Levels of a sum of two powers, bounded by its classical partition function

In the continuum in three dimensions, H = −∇² + V(r) (ħ = 1, mass ½), with V(r) = r^(5/2) + r. Bound the lowest level E for ℓ = 0, 1, 2, 4, 5, 9 and 10, from integrals of the Boltzmann factor e^(−tV). Errors, in brackets, are relative to the kinetic energy.

Bounds are rounded outwards (lower ones down, upper ones up). Errors come from the printed numbers.

Dividing out r^ℓ makes each of these levels a ground state in D = 3 + 2ℓ dimensions. There the classical partition function is Z = cJ/t^(D/2), with J = ∫r^(D−1) e^(−tV) dr and c = 2^(1−D)/Γ(D/2). Golden–Thompson gives e^(−tE) ≤ Z for every t (Symanzik's bound). One can instead bound the kinetic energy by the density's entropy (log-Sobolev), and then use Gibbs' variational principle. That raises the bound to E ≥ (D ln(e/2) − ln Z)/t, which is exact for an oscillator. For comparison, Hardy's inequality gives E ≥ min[V + 0.25(D − 2)²/r²]. From above, ψ = e^(−tV/2) has the energy ⟨V⟩ + 0.25t²⟨V′²⟩, where V′ = 1 + 2.5r^(3/2). Integrals are enclosed in interval arithmetic, and errors are measured from the middle of a validated node count's interval.

For ℓ = 0, D = 3, c = 1/(2√π) and 4.243000 < E < 4.243001, with a kinetic energy near 2.03.
- Hardy's inequality gives the minimum of V + 0.25/r², at r ≈ 0.61, so E ≥ 1.57 (132%).
- Symanzik, at t = 1: J ≈ 0.1486 and ln Z ≈ −3.172, so E ≥ 3.17 (53%).
- Log-Sobolev, at t = 0.74: J ≈ 0.2454211, so tE is at least about 0.920558 + 2.218634, and E ≥ 4.24215 (0.042%).
- The trial state, at t = 0.74: ⟨V⟩ ≈ 2.20400 and ⟨V′²⟩ ≈ 14.92348, so E ≤ 4.2471 (0.20%).

The log-Sobolev bound in the other sectors:
ℓ | c | t | J | ln Z | lower
1 | 1/(12√π) | 0.73 | 0.280690 | −3.54100 | 6.9524 (0.059%)
2 | 1/(120√π) | 0.72 | 0.535284 | −4.83505 | 9.6986 (0.067%)
4 | 1/(30240√π) | 0.7 | 4.88478 | −7.34145 | 15.3097 (0.066%)
5 | 1/(665280√π) | 0.69 | 20.5035 | −8.54782 | 18.1694 (0.063%)
9 | 1/(670442572800√π) | 0.67 | 22145.8 | −13.59315 | 29.9060 (0.053%)
10 | 1/(28158588057600√π) | 0.66 | 180502 | −14.65931 | 32.9044 (0.049%)

The other two lower bounds, the trial state's upper bound, and the true level with its uncertified kinetic energy:
ℓ | Hardy | Symanzik | trial state | E between | ⟨T⟩
1 | 4.21 (80%) | 5.15 (52%) | 6.9607 (0.18%) | 6.95443 and 6.95444 | 3.44
2 | 6.89 (58%) | 7.14 (52%) | 9.7116 (0.20%) | 9.70188 and 9.70189 | 4.88
4 | 12.39 (37%) | 11.19 (52%) | 15.331 (0.21%) | 15.31485 and 15.31486 | 7.87
5 | 15.21 (32%) | 13.25 (52%) | 18.193 (0.19%) | 18.17529 and 18.17530 | 9.40
9 | 26.8 (20%) | 21.6 (53%) | 29.939 (0.16%) | 29.91428 and 29.91429 | 15.7
10 | 29.7 (18%) | 23.8 (52%) | 32.938 (0.14%) | 32.91293 and 32.91294 | 17.4

Hardy beats Symanzik for ℓ = 4, 5, 9 and 10, but never beats log-Sobolev here.